Interstitial ordering on the fcc lattice, with a hard core, V₄, V₅ and V₆

The infinite fcc lattice consists of the integer points (x, y, z) with x + y + z even, with metric R² = x² + y² + z². Each site has an occupation n = 0 or 1, and H = Σ V nᵢnⱼ, counting each pair once, with couplings labelled by symmetry class. No two particles may form a pair of class 1, 2 or 3. The particles model guest atoms in the octahedral holes of an fcc host, ignoring any lower symmetry of the host.

class | R² | example | pairs per site
1 | 2 | (0,0,0) to (1,1,0) | 6
2 | 4 | (0,0,0) to (2,0,0) | 3
3 | 6 | (0,0,0) to (2,1,1) | 12
4 | 8 | (0,0,0) to (2,2,0) | 6
5 | 10 | (0,0,0) to (3,1,0) | 12
6 | 12 | (0,0,0) to (2,2,2) | 4

Bound the least energy per site E₀ at each filling θ from 0 to close packing, for (V₄, V₅, V₆) = (4, 1, −1), (5, 4, −3), (8, −1, 3) and (2, −1, 1).

With spatial averages θ = ⟨n⟩ and P = ⟨nᵢnⱼ⟩, the energy per site is E = 6V₄P₄ + 12V₅P₅ + 4V₆P₆. An inequality that holds in every state of a small cluster can be averaged over all the cluster's symmetry images. That makes it a linear constraint on these moments in any configuration, periodic or not. Below, a, b, c, … are the values on a cluster's sites, in order, and brackets give the classes of their pairs. Coexisting domains of two structures attain the chord between their points (θ, E). Kanamori's method proves a chord to be E₀ by writing E minus the chord as a sum of nonnegative terms.

For (4, 1, −1), E = 24P₄ + 12P₅ − 4P₆. A search of periodic cells suggests these structures, with moments (θ, P₄, P₅, P₆):
I: the empty lattice; (0, 0, 0, 0); E = 0
II: particles only at (0,0,0), with periods (2,2,2), (2,−2,2), (−2,2,2) (16-site cell); (1/16, 0, 0, 1/16); E = −1/4
III: particles only where 4x − y + 3z ≡ 0 mod 13 (13-site cell); (1/13, 0, 1/52, 1/52); E = 2/13
IV: particles only at (0,0,0), with periods (2,2,0), (2,0,2), (0,2,2) (8-site cell); (1/8, 1/8, 0, 0); E = 3

On the 10-site cluster a (1,−1,0), b (0,0,0), c (2,0,0), d (−1,1,0), e (1,1,0), f (0,2,0), g (−1,0,1), k (−1,2,1), l (1,2,1), m (1,0,3), add these lines, whose means follow the arrows:
  2m → 2θ
  −(gm + lm) → −2P₄
  −(am + cm) − 2(bm + em) → −6P₅
  −2km → −2P₆
  ak + ck − (dm + fm) → 0, in a further class 7, with R² = 14
Over 38 allowed states the least sum is 0, so L₁ = θ − P₄ − 3P₅ − P₆ ≥ 0.
Chord I–II is exact, as E + 4θ = 4L₁ + 28P₄ + 24P₅ ≥ 0.
On the 16-site cluster a (0,−1,−1), b (−1,0,−1), c (1,0,−1), d (0,1,−1), e (−1,−1,0), f (1,−1,0), g (0,0,0), k (2,0,0), l (−1,1,0), m (1,1,0), o (0,2,0), p (0,−1,1), r (−1,0,1), s (1,0,1), t (0,1,1), u (0,0,2) [99 pairs excluded; at, bs, cr, dp, em, fl, ko, ku, ou in class 4; ao, au, bk, bu, cu, du, ek, eo, fo, kl, kr, op in 5], the integer N = a+b+c+d+e+f+g+k+l+m+o+p+r+s+t+u has ⟨N⟩ = 16θ and ⟨N²⟩ = 16θ + 18P₄ + 24P₅, so (N−1)(N−2) ≥ 0 gives L₂ = 1 − 16θ + 9P₄ + 12P₅ ≥ 0.
Chord II–III is exact, as E − (28θ − 2) = 4L₁ + 2L₂ + 10P₄ ≥ 0.
On a (1,0,−1), b (0,1,−1), c (2,1,−1), d (1,2,−1), e (0,0,0), f (2,0,0), g (−1,1,0), k (1,1,0), l (0,2,0), m (2,2,0), o (1,0,1), p (0,1,1), r (2,1,1), s (1,2,1) [81 pairs excluded; as, br, cp, do, em, fl in 4; cg, fg, gm, gr in 5], N = a+b+c+d+e+f+g+k+l+m+o+p+r+s has ⟨N⟩ = 14θ and ⟨N²⟩ = 14θ + 12P₄ + 8P₅, so (N−1)(N−2) ≥ 0 gives L₃ = 1 − 14θ + 6P₄ + 4P₅ ≥ 0.
On a (1,0,−1), b (0,1,−1), c (2,1,−1), d (1,2,−1), e (1,−1,0), f (0,0,0), g (2,0,0), k (−1,1,0), l (1,1,0), m (0,2,0), o (2,2,0), p (1,0,1), r (0,1,1), s (2,1,1), t (1,2,1) [90 pairs excluded; at, bs, cr, dp, ek, fo, gm in 4; ck, de, em, eo, et, gk, ko, ks in 5], N = a+b+c+d+e+f+g+k+l+m+o+p+r+s+t has ⟨N⟩ = 15θ and ⟨N²⟩ = 15θ + 14P₄ + 16P₅, so (N−1)(N−2) ≥ 0 gives L₄ = 1 − 15θ + 7P₄ + 8P₅ ≥ 0.
Chord III–IV is exact, as E − ((296/5)θ − 22/5) = 4L₁ + (14/5)L₃ + (8/5)L₄ ≥ 0.
Also 1/8 − θ = (3/4)L₁ + (1/8)L₃ + (7/4)P₅ + (3/4)P₆, so IV is close-packed.

So at chemical potential μ the ground state has θ = 1/16 for −4 < μ < 28 and θ = 1/13 for 28 < μ < 296/5. A linear program at fixed θ also bounds E₀, starting from the range that the one-site moment leaves each term alone (Fréchet's inequalities). The table gives its bound at the θ of II, III and IV as larger clusters are admitted, and the worst gap there, relative to |E| = 3 of IV.

θ | 1/16 | 1/13 | 1/8 | gap
each term alone (Fréchet) | −1/4 | −4/13 | −1/2 | 117%
plus L on ≤ 10 sites | −1/4 | −4/13 | −1/2 | 117%
plus L on ≤ 14 sites | −1/4 | 2/39 | 3 | 3.4%
plus L on ≤ 15 sites | −1/4 | 2/13 | 3 | 0
plus L on ≤ 16 sites | −1/4 | 2/13 | 3 | 0

For (5, 4, −3), E = 30P₄ + 48P₅ − 12P₆. The candidates are:
I: θ = 0, E = 0
II: θ = 1/16, E = −3/4
IV: θ = 1/8, E = 15/4

Chord I–II is exact, as E + 12θ = 12L₁ + 42P₄ + 84P₅ ≥ 0.
On a (1,0,−1), b (0,1,−1), c (2,1,−1), d (1,2,−1), e (1,−1,0), f (0,0,0), g (2,0,0), k (−1,1,0), l (1,1,0), m (0,2,0), o (2,2,0), p (0,−1,1), r (2,−1,1), s (−1,0,1), t (1,0,1), u (0,1,1), v (2,1,1), w (1,2,1), β (1,−1,2), γ (0,0,2), ζ (2,0,2), η (1,1,2), add:
  −2(b + c + d + m + o + p + r + β + γ + ζ) − 4(a + e + f + g + l + t + u + v + w + η) → −60θ
  4(aw + eη) + 2(bv + cu + dt + fo + fζ + gm + gγ + lβ + pv + ru) → 28P₄
  4(aη + ew) + 2(aβ + aγ + aζ + bη + cη + de + dη + em + eo + pw + rw + wβ) + ck + ko + rs + sζ → 36P₅
  −2(ds + kβ) → −4P₆
  cβ + dr + dζ + oβ − (cs + kr + kζ + os) → 0, in class 7
Over 116 allowed states the least sum is −4, so L₅ = 1 − 15θ + 7P₄ + 9P₅ − P₆ ≥ 0.
Chord II–IV is exact, as E − (72θ − 21/4) = (27/4)L₁ + (21/4)L₅ + 21P₅ ≥ 0.
So θ = 1/16 for −12 < μ < 72. At θ = 1/8 the linear program's bound, with Fréchet's inequalities always kept, drops from 15/4 to 35/12 without L₁. No other single L matters there.

For (8, −1, 3), E = 48P₄ − 12P₅ + 12P₆. The candidates are:
I: θ = 0, E = 0
V: particles only at (0,0,0), with periods (3,−1,0), (1,0,3), (0,3,−1) (14-site cell); (1/14, 0, 1/56, 0); E = −3/14
III: θ = 1/13, E = 0
VI: particles only where 3x + 9y − z ≡ 0 mod 24 (12-site cell); (1/12, 1/72, 1/48, 0); E = 5/12
IV: θ = 1/8, E = 6

On a (1,0,−1), b (0,0,0), c (2,0,0), d (1,3,0), e (1,0,1) [ab, ac, ae, bc, be, ce excluded; ad, bd, cd, de in 5], N = a+b+c−d+e has ⟨N⟩ = 3θ and ⟨N²⟩ = 5θ − 8P₅, so N(N−1) ≥ 0 gives L₆ = θ − 4P₅ ≥ 0.
Chord I–V is exact, as E + 3θ = 3L₆ + 48P₄ + 12P₆ ≥ 0.
On a (0,0,0), b (2,0,0), c (1,1,0), d (0,2,0), e (2,2,0), f (1,0,1), g (0,1,1), k (2,1,1), l (1,2,1), m (0,0,2), o (2,0,2), p (1,1,2), r (0,2,2), s (2,2,2) [75 pairs excluded; ae, ao, ar, bd, bm, bs, dm, ds, eo, er, ms, or in 4; as, br, do, em in 6], N = a+b+c+d+e+f+g+k+l+m+o+p+r+s has ⟨N⟩ = 14θ and ⟨N²⟩ = 14θ + 24P₄ + 8P₆, so (N−1)(N−2) ≥ 0 gives L₇ = 1 − 14θ + 12P₄ + 4P₆ ≥ 0.
Chord V–III is exact, as E − (39θ − 3) = 3L₆ + 3L₇ + 12P₄ ≥ 0.
Chord III–VI is exact, as E − (65θ − 5) = 2L₃ + 5L₆ + 3L₇ ≥ 0.
On a (1,0,−1), b (0,1,−1), c (2,1,−1), d (1,2,−1), e (1,−1,0), f (0,0,0), g (2,0,0), k (−1,1,0), l (1,1,0), m (3,1,0), o (0,2,0), p (2,2,0), r (0,−1,1), s (2,−1,1), t (−1,0,1), u (1,0,1), v (3,0,1), w (0,1,1), β (2,1,1), γ (1,2,1), ζ (1,−1,2), η (0,0,2), κ (2,0,2), ξ (1,1,2), π (0,2,2), add:
  4(k + t) − 2(a + e) − 3(b + c + d + o + r + s + γ + ζ + η + ξ) − 4(f + p + κ + π) − 6(g + l + u + w + β) → −72θ
  3(aγ + bβ + cw + du + eξ + go + gη + lζ + rβ + sw) + 2(fp + fκ + fπ + pκ + pπ + κπ) − 4(at + ek + kξ + tγ) → 26P₄
  2(bπ + dπ + rπ + ζπ) + cκ + ps − (aζ + aη + aξ + de + eo + eγ) − 2(fm + fv) − 4(gk + gt + kβ + tβ) → −16P₅
  4gπ + oκ + pη − 4(dt + kζ) → −2P₆
  2(aπ + cπ + eπ + mπ + sπ + vπ) + bκ + dκ + pr + pζ − 4(ct + ks + kκ + pt) → 0, in class 7
Over 218 allowed states the least sum is −6, so L₈ = 3 − 36θ + 13P₄ − 8P₅ − P₆ ≥ 0.
On a cluster of 24 sites, optimized weights (not listed), checked on all 204 allowed states, give L₉ = 4 − 44θ + 12P₄ − 22P₅ − 7P₆ ≥ 0.
Chord VI–IV is not proved: E − (134θ − 1567/145) = (133/29)L₃ + (66/145)L₈ + (176/145)L₉ + (3038/145)P₆ ≥ 0 falls 33/580 short, at moments (5/58, 3/145, 3/145, 0) for which no structure was found.
So θ = 1/14 for −3 < μ < 39 and θ = 1/13 for 39 < μ < 65. This leaves out the structures next to an unproved chord.

For (2, −1, 1), E = 12P₄ − 12P₅ + 4P₆. The candidates are:
I: θ = 0, E = 0
V: θ = 1/14, E = −3/14
VI: θ = 1/12, E = −1/12
IV: θ = 1/8, E = 3/2

Chord I–V is exact, as E + 3θ = 3L₆ + 12P₄ + 4P₆ ≥ 0.
Chord V–VI is exact, as E − (11θ − 1) = 3L₆ + L₇ ≥ 0.
Chord VI–IV is not proved: E − (38θ − 95/29) = (13/29)L₃ + (6/29)L₈ + (16/29)L₉ + (234/29)P₆ ≥ 0 falls 3/116 short, at moments (5/58, 3/145, 3/145, 0) for which no structure was found.
So θ = 1/14 for −3 < μ < 11. This leaves out the structures next to an unproved chord.

The searches whose results were kept took 1 s, with candidate clusters and inequalities already listed.